Bounds on ground-state correlations in the Kondo lattice model on the diamond chain with flux π at n = 7/9

Spin-½ electrons move on an infinite one-dimensional lattice with sites A, B and C in each cell. Each site i also has a localized spin ½, labelled i′. Each cell's bonds, with the far end's cell offset in brackets, are A–B, A–C, B–A(1), with t = 1; C–A(1), with t = −1. Coordination numbers are 4 for A, and 2 for B and C.

  H = −Σ_bonds t T_ij + Σ_sites J_K S_i·S_i′,

with T_ij = Σ_σ (c†_iσ c_jσ + h.c.), n_i = n_i↑ + n_i↓ and S_i the spin at i. Here J_K = −8. There are n = 7/9 electrons per site, or 7/3 per cell, and e is the ground-state energy per site. What can be proved about ⟨S(A0)·S(A0′)⟩ and ⟨d(A0)⟩, with d_i = n_i↑ n_i↓, and about other local means, in any ground state averaged over the translations and point symmetries of H? Sites are named by position, so B1 is site B of cell 1.

Bounds and proved ranges are rounded outwards (lower ends down, upper ends up), and a tiny safety margin can shift even round values. Percentages and ratios come from the printed numbers.

Averaging also over spin rotations changes none of the means bounded here. The state's expectation values (moments) have the given density, and obey four more kinds of constraint. Minimizing and maximizing a mean over all symmetric moments that do so is a semidefinite program, whose dual certifies the range. Symmetries may change signs of c, so within a type a hopping on a bond of opposite t counts with a minus sign.

Positivity: ⟨O†O⟩ ≥ 0 for every O on one bond, and for all linear combinations of the following. Operators are taken from windows: those of radius 0 to 3, counted in bonds, around the site B0 hold 1, 3, 8 and 10 sites. The largest supplies c_i; {b_i, S_i′ c_i}. That of radius 1 supplies S_i; {n_i, n_i², S_i S_i′}; c_i c_i; c†_i c_j; c_i c_j; ñ_i c_j; S_i c_j; c†_i c_j c_j; S_i S_j; c†_i c_j c_k; S_i c_l; ñ_i c_l; S_i b_j; ñ_i ñ_j c_k. Here a pair i, j is a bond; a triple i, j, k is any three connected sites; l is two bonds from i; ñ_i = n_i − 1; b_iσ = (2n_i,−σ − 1)c_iσ. Adjoints and all spin components are included, and an index may be primed. These involve 700 moments and give e ≥ −2.3891.

Energy: a ground state lies below every trial state. Uncorrelated sites, filled at random so as to minimize just the on-site terms, have energy −14/9. A Fermi sea among frozen local spins in a tripled cell (a net spin of 0.30 per site, densities that differ by up to 0.38 on equivalent sites) gives e ≤ −2.2085. Matrix-product states of bond dimension 16, 40 and 100 give e ≤ −2.2798, −2.2976 and −2.3070. So the moments' energy is held below −2.3070.

Stationarity: ⟨[H, O]⟩ = 0 for every number-conserving O. A search among O of low degree gave 23 independent equations with no new moments, raising the bound to −2.3837. An example follows. We write S_ij = ½ c†_i σ c_j + h.c. (σ being the Pauli matrices).
O = Σ_σ c†_iσ c_jσ − h.c., with i = B1, j = A1, gives after merging equivalent terms
  −2⟨n(A1)⟩ + 2⟨n(B1)⟩ + ⟨T(B0,B1)⟩ − ⟨T(C0,B1)⟩ + 8⟨S(A1′)·S(A1,B1)⟩ − 8⟨S(B1′)·S(A1,B1)⟩ = 0.
From the best trial state's unrounded means these terms are about −1.61, 1.53, 0.21, 0.21, 0.30 and −0.64, which cancel to two decimals. Without stationarity, the moments found at the lowest and highest ⟨S(A0)·S(A0′)⟩ make it 0.30 and −0.17.

Stability: the state is a ground state of H − μN for some chemical potential μ, so ⟨O†[H − μN, O]⟩ ≥ 0. This is imposed for linear combinations of one-site operators from the window of radius 1. Since μ is unknown, they have to conserve N. For Hermitian O it is the sum rule ⟨[O, [H, O]]⟩ ≥ 0, and with X_ij = Σ_σ (c†_iσ c_jσ + h.c.) n_i,−σ:
  O = n(A0) gives 4⟨T(A0,B0)⟩ ≥ 0;
  O = d(A0) gives 4⟨X(A0,B0)⟩ ≥ 0;
  O = Sᶻ(A0) gives (16/3)⟨S(A0)·S(A0′)⟩ + ⟨T(A0,B0)⟩ ≥ 0.

The table has the proved ranges as constraints are added, and then as some are weakened again.
constraints | ⟨S(A0)·S(A0′)⟩ | ⟨d(A0)⟩ | seconds
single bonds and energy | −0.146 to 0.240 | 0.000 to 0.708 | 0.1
positivity and energy | 0.083 to 0.194 | 0.002 to 0.221 | 3
+ stationarity | 0.096 to 0.183 | 0.026 to 0.159 | 3
+ stability | 0.106 to 0.183 | 0.026 to 0.159 | 3
all four, with the mean-field ceiling −2.2085 | 0.082 to 0.201 | 0.003 to 0.213 | 3
no energy ceiling | −0.001 to 0.250 | 0.000 to 0.719 | 3
no energy ceiling and no stability | −0.734 to 0.250 | 0.000 to 0.885 | 2
For ⟨S(A0)·S(A0′)⟩, stationarity narrows the range by 22%, and stability then narrows it by 11%. With no ceiling it is 3.3 times as wide, and there stability cuts 74% of the range. For ⟨d(A0)⟩, stationarity narrows the range by 39%. With no ceiling it is 5.4 times as wide, and there stability cuts 19% of the range.

With all constraints, and P_ij = c†_i↑ c†_i↓ c_j↓ c_j↑ + h.c., the proved ranges are these, beside uncertified values.
mean | bonds apart | proved range | best trial state | mean field
⟨n(B0)⟩ | 0 | 0.702 to 0.832 | 0.765 | 0.794
⟨n(A0)⟩ | 0 | 0.670 to 0.929 | 0.803 | 0.746
⟨d(A0)⟩ | 0 | 0.026 to 0.159 | 0.089 | 0.074
⟨d(B0)⟩ | 0 | 0.013 to 0.067 | 0.034 | 0.028
⟨T(A0,B0)⟩ | 1 | 0.631 to 0.852 | 0.745 | 0.672
⟨S(A0)·S(A0′)⟩ | 0 | 0.106 to 0.183 | 0.148 | 0.132
⟨S(B0)·S(B0′)⟩ | 0 | 0.147 to 0.198 | 0.172 | 0.180
⟨S(A0)·S(B0)⟩ | 1 | −0.224 to 0.017 | −0.101 | −0.069
⟨S(A0′)·S(B0′)⟩ | 1 | −0.461 to 0.201 | −0.142 | −0.040
⟨S(A0)·S(A1)⟩ | 2 | −0.226 to 0.131 | 0.001 | 0.003
⟨S(A0′)·S(A1′)⟩ | 2 | −0.689 to 0.250 | −0.009 | 0.041
⟨n(A0) n(B0)⟩ | 1 | 0.425 to 0.664 | 0.539 | 0.523
⟨n(A0) n(A1)⟩ | 2 | 0.295 to 0.916 | 0.636 | 0.541
⟨P(A0,B0)⟩ | 1 | −0.016 to 0.107 | 0.046 | 0.037

The sign of the spin correlation is ferromagnetic for ⟨S(A0)·S(A0′)⟩ and ⟨S(B0)·S(B0′)⟩, and left open for ⟨S(A0)·S(B0)⟩, ⟨S(A0′)·S(B0′)⟩, ⟨S(A0)·S(A1)⟩ and ⟨S(A0′)·S(A1′)⟩. The ranges exclude none of the mean-field values. The energy itself is known to 10% of the 0.7514 gained over the uncorrelated sites: −2.3837 ≤ e ≤ −2.3070.